Density-matrix conditions for a 12-site piece of the triangular lattice in the Hubbard model

The sites, with one orbital each, lie on a triangular grid:

 1   2   3
   4   5   6   7
             8   9  10
                  11  12

The 19 nearest-neighbour bonds are 1–2–3, 4–5–…–12, 1–4, 2–4, 2–5, 3–5, 3–6, 6–8, 7–9, 9–11 and 10–12. The Hamiltonian is H = −t Σ hᵢⱼ + Σ εᵢnᵢ + U Σ nᵢ↑nᵢ↓, where hᵢⱼ = Σσ (c†ᵢσ cⱼσ + h.c.) hops along a bond. Here t = 1 and U = 2, so energies are in units of t. The site energy εᵢ is 2 on site 6, and 0 elsewhere.

We bound E₀, the lowest energy of this finite lattice model with eight electrons and any spin, by minimizing ⟨H⟩ under conditions that every two-electron density matrix obeys. The dual solutions are verified in interval arithmetic.

Bounds are rounded outwards (lower ones down, upper ones up). Gaps, gains and their percentages come from the printed numbers.

The one-electron levels are −3.168, −2.867, −1.808, −0.833, 0.381, 0.463, 1 (twice), 1.289, 1.602, 1.768 and 3.172, so eight free electrons close a shell below a gap of 1.214. The best determinant found gives E₀ ≤ −14.5979 and a Lanczos vector of spin 0 over 245,025 determinants gives E₀ ≤ −15.0703, a correlation energy of 0.4724.

Averaged over spin rotations and the four permutations of the sites that preserve H, the one- and two-electron density matrices have 2967 distinct entries, which fix ⟨H⟩ and are tied by ⟨Σnᵢ⟩ = 8 and ⟨c†c(Σnᵢ − 8)⟩ = 0. Condition D asks for ⟨A†A⟩ ≥ 0 for every combination A of products cc, which gives blocks of 78 singlet and 66 triplet pairs. Alone, it lets all 28 electron pairs take the ground state of two electrons with the one-body terms divided by 7. That energy is at least −0.8688 for a singlet and −0.8623 for a triplet, so E₀ ≥ 28×(−0.8688) = −24.3264. This puts 5.90 electrons in one orbital.

Q does the same for c†c†, and G for c†c less a constant, with 144 charge and 144 spin operators. T1 and T2 ask for ⟨A†A + AA†⟩ ≥ 0 with A made of ccc or of c†cc, in which three-electron terms cancel. Here their terms lie on at most two sites or on one of the 28 connected triples. Symmetry splits the blocks further.

conditions | largest block | seconds | E₀ ≥ | gap/correlation energy
DQ | 57 | 10 | −16.091 | 216%
DG | 102 | 15 | −15.1588 | 19%
DQG | 102 | 20 | −15.1262 | 12%
DQG + T1 | 130 | 26 | −15.1183 | 10%
DQG + T2 terms within a bond | 102 | 21 | −15.1254 | 12%
DQG + T2 terms on any two sites | 286 | 27 | −15.1153 | 9.5%
DQG + T1 + T2 | 400 | 61 | −15.0887 | 3.9%

The optima found violate the missing conditions by these lowest eigenvalues, for A with a unit vector of coefficients over distinct products of spin orbitals.

optimum | Q (singlet, triplet) | G (charge, spin) | T1 (spin ½, 3/2) | T2 (spin ½, 3/2)
D | −3.0, −3.0 | −10, −18 | −2.5, −1.2 | −7.2, −7.0
DQ | imposed | −0.11, −0.19 | −0.047, −0.016 | −0.21, −0.19
DG | −0.023, ≥ 0 | imposed | −0.011, −0.0012 | −0.016, −0.0054
DQG | imposed | imposed | −0.0027, ≥ 0 | −0.0080, −0.0035
DQG + T1 | imposed | imposed | imposed | −0.0048, −0.0031

A most violated T2 operator at the DQG optimum has 3%, 72% and 25% of its weight on one, two and three sites. Of the 0.0375 that T1 and T2 gain together, T1 alone brings 21% and T2 within bonds 2%. Taking one block out of DQG lowers its unrounded bound by 0.272 for G's spin block, 0.088 for D's singlets, 0.033 for Q's singlets, 0.013 for G's charge block and 0.005 for D's triplets, and by under 0.001 for Q's triplets. Some of the uncertified optimal moments compare with the symmetry-averaged trial state's as follows.

moment | DQ | DQG | all five | trial state
⟨n₁⟩ | 0.787 | 0.810 | 0.813 | 0.816
⟨n₂⟩ | 0.651 | 0.626 | 0.623 | 0.622
⟨n₃⟩ | 0.795 | 0.820 | 0.823 | 0.827
⟨n₄⟩ | 0.710 | 0.723 | 0.724 | 0.727
⟨n₅⟩ | 0.712 | 0.721 | 0.723 | 0.725
⟨n₁↑n₁↓⟩ | 0.047 | 0.097 | 0.102 | 0.105
⟨n₂↑n₂↓⟩ | 0.014 | 0.064 | 0.069 | 0.071
⟨n₃↑n₃↓⟩ | 0.051 | 0.106 | 0.111 | 0.115
⟨n₄↑n₄↓⟩ | 0.031 | 0.078 | 0.082 | 0.083
⟨n₅↑n₅↓⟩ | 0.032 | 0.081 | 0.087 | 0.089
⟨h₁₂⟩ | 0.918 | 0.919 | 0.925 | 0.927
⟨h₁₄⟩ | 1.356 | 1.359 | 1.370 | 1.379
⟨h₂₃⟩ | 0.552 | 0.563 | 0.558 | 0.556
⟨h₂₄⟩ | 1.126 | 1.127 | 1.131 | 1.135
⟨h₂₅⟩ | 0.881 | 0.892 | 0.890 | 0.889
⟨S₁·S₂⟩ | −0.169 | −0.094 | −0.092 | −0.091
⟨S₁·S₄⟩ | −0.389 | −0.262 | −0.263 | −0.266
⟨S₂·S₃⟩ | −0.060 | −0.029 | −0.028 | −0.026
⟨S₂·S₄⟩ | −0.272 | −0.154 | −0.151 | −0.149
natural occupation 3 | 1.967 | 1.966 | 1.965 | 1.964
natural occupation 4 | 1.868 | 1.891 | 1.913 | 1.930
natural occupation 5 | 0.033 | 0.064 | 0.060 | 0.057
natural occupation 6 | 0.033 | 0.031 | 0.027 | 0.025

As U varies, the first three rungs give these lower bounds.

U | best determinant | trial spin | E₀ ≤ | DQ | DG | DQG | last gap/correlation energy
−4 | −23.446 | 0 | −25.270 | −113.753 | −25.591 | −25.493 | 12%
1 | −15.970 | 0 | −16.094 | −16.498 | −16.117 | −16.108 | 11%
2 | −14.5979 | 0 | −15.0703 | −16.091 | −15.1588 | −15.1262 | 12%
4 | −12.049 | 0 | −13.562 | −15.695 | −13.892 | −13.788 | 15%
8 | −8.888 | 0 | −11.841 | −15.394 | −12.718 | −12.498 | 22%
16 | −6.784 | 0 | −10.403 | −15.201 | −11.934 | −11.597 | 33%